Onsager's bound for 13 ions in an anisotropic harmonic trap

13 classical point ions move in three dimensions, each of charge q = 1. A pair at distance r has the energy qq′/r, and the trap gives each particle (x² + 4y² + 9z²)/2. Enclose the lowest energy E₀.

Bounds are rounded outwards (lower ones down, upper ones up), and the balanced spring constants down. Gaps come from the printed bounds.

Onsager's idea is to smear each charge over a ball of radius a. By Newton's theorem that can only lower the repulsions, and it adds the self-energy 3q²/(5a). The result is a charged fluid, whose energy is convex in its density, so it can't lie below the fluid's equilibrium.

The fluid. A uniform ellipsoid with charge Q = 13 cancels the trap if its semi-axes have the product 3Q/14 = 39/14 and its depolarizing factors are 1/14, 2/7 and 9/14. The semi-axes X, Y, Z = 3.5649, 1.2981, 0.602 balance spring constants of 0.9999, 3.9997, 8.9997, just below the true ones, which keeps the bound valid. Its energy is 0.9Q² R_F(X², Y², Z²) = 152.1 × 0.582288 ≈ 88.566, with Carlson's elliptic integral.

Smearing also raises a particle's trap energy by (7/5)qa². The two costs are least at a³ = (3/14)q, when the ball has the fluid's density, and then total 0.9q²/a. So a = 0.5984, and with the unrounded a each particle costs 1.50399. Subtracting 19.552 gives E₀ ≥ 69.014.

The best of 300 numerical descents gives 69.014 ≤ E₀ ≤ 69.554. Smearing adds 0.9310 to each of its second moments Σqx², which the table compares with the fluid's.
axis | fluid's edge | farthest particle | fluid's moment | crystal's | smeared crystal's
x | 3.56 | 2.73 | 33.04 | 31.70 | 32.63
y | 1.30 | 0.78 | 4.381 | 3.666 | 4.597
z | 0.60 | 0.00 | 0.9423 | 0 | 0.9310

Overlapping balls account for 12.8% of the gap (uncertified, from unrounded values): 22 pairs within 1.20, the closest at 0.92. The rest is the smeared crystal's energy above the fluid's. Relative to the correlation energy, 19.01, by which the crystal undercuts the 88.566 of the fluid, the gap is 2.8%. Other shapes, each at its best size, do no better:
smearing | lower bound | gap
hollow spheres | 68.03 | 8.0%
Gaussian clouds | 68.35 | 6.3%

By the virial theorem the trap holds a third of E₀, so in any ground state its energy is between 23.004 and 23.185.